Stability against breakup of charges (−4, +3, −2, +3) of masses (10, 5, 2, 1) in a plane

Four point charges move in a continuous plane, with H = Σ pᵢ²/2mᵢ + Σᵢ<ⱼ qᵢqⱼ/rᵢⱼ and ħ = 1. Particles 1 to 4 have charges −4, +3, −2, +3 and masses 10, 5, 2, 1. E is the bottom of the spectrum, at zero total momentum. Labels such as 12 name groups of particles. Is there a bound state, and by how much?

All bounds are rounded outwards (lower ones down, upper ones up). Percentages come from the printed numbers and, except the first trial function's, are rounded down.

By the HVZ theorem the continuum starts at the lowest breakup into two fragments. A trial energy proves binding only against lower bounds on those. A fragment with no attraction counts as 0, and a pair with attraction −g/r and ν = 1/mᵢ + 1/mⱼ has −2g²/ν. Triples are bounded below by a verified local energy (Barta) or by their pairs. Upper bounds come from Gaussians or from their own breakups. Rounded outwards:
12: g = 12, ν = 0.3, energy −960
14: g = 12, ν = 1.1, energy [−261.82, −261.81]
23: g = 6, ν = 0.7, energy [−102.86, −102.85]
34: g = 6, ν = 1.5, energy −48
123: [−961.63, −960.00], not shown to be below its pair 12
124: [−984.53, −980.95], at least 2.1% below its pair 12
134: [−262.25, −261.81], not shown to be below its pair 14
234: [−103.04, −102.85], not shown to be below its pair 23

The breakups are:
fragments | their charges | energy
12 + 34 | −1, +1 | −1008
124 + 3 | +2, −2 | [−984.53, −980.95]
123 + 4 | −3, +3 | [−961.63, −960.00]
14 + 23 | −1, +1 | [−364.68, −364.66]
134 + 2 | −3, +3 | [−262.25, −261.81]
234 + 1 | +4, −4 | [−103.04, −102.85]
13 + 24 | −6, +6 | 0
The lowest is 12 + 34. If the lowest breakup has oppositely charged fragments, their 1/r tail binds them. Here every breakup is of that type. So the system is bound whatever a trial function gives.

A first trial function is exp(−Σ aᵢⱼrᵢⱼ²), with a₁₂ = 2500, a₁₄ = 3.7, a₂₃ = 3.0, a₃₄ = 24 and the rest zero. Its kinetic energy is Σaν ≈ (2500 × 0.3 + 3.7 × 1.1 + 3.0 × 0.7 + 24 × 1.5) ≈ 792. Each ⟨1/r⟩ is √(2π/Ω), where Ω is the pair's resistance in a network of conductances aᵢⱼ: Ω₁₂ = 3.998×10⁻⁴, Ω₁₃ = 0.1612, Ω₁₄ = 0.1571, Ω₂₃ = 0.1612, Ω₂₄ = 0.1572, Ω₃₄ = 0.03898. The potential energy is −12 × 125.4 + 8 × 6.243 − 12 × 6.324 − 6 × 6.243 + 9 × 6.322 − 6 × 12.70 ≈ −1588. The total, about −796, is 21% short of −1008.00.

Sums of such Gaussians, with every aᵢⱼ locally optimized as a random search adds terms, under a growing cap on their widths, give in ball arithmetic the upper bounds U. Margins are relative, and rounded down.
Gaussians | U | margin below −1008.00 | seconds
1 | −795 | −21.2% | 0.04
3 | −988 | −1.99% | 0.1
8 | −1008 | 0% | 0.3
20 | −1015.71 | 0.764% | 1.1
60 | −1018.27 | 1.01% | 3.0
200 | −1018.56 | 1.04% | 11
With one Gaussian, this search's gain over the function above is lost in the rounding.

U first passes −1008.00 with 20 Gaussians. The system is bound, by at least 10.5. A separate splitting of H into triples gives E ≥ −1034.9, so the binding energy is at most 26.9.

In the last trial state (⟨1/r⟩ is rounded so as to raise the energy, and ⟨r⟩ is uncertified):
pairs | qᵢqⱼ | ⟨1/r⟩ | ⟨r⟩ | ⟨r⟩ of the pair alone
12 | −12 | 159.16 | 0.0126 | 0.0125
13 | +8 | 9.1978 | 0.172 | –
14 | −12 | 13.913 | 0.150 | 0.0458
23 | −6 | 9.4493 | 0.172 | 0.0583
24 | +9 | 12.984 | 0.150 | –
34 | −6 | 15.654 | 0.127 | 0.125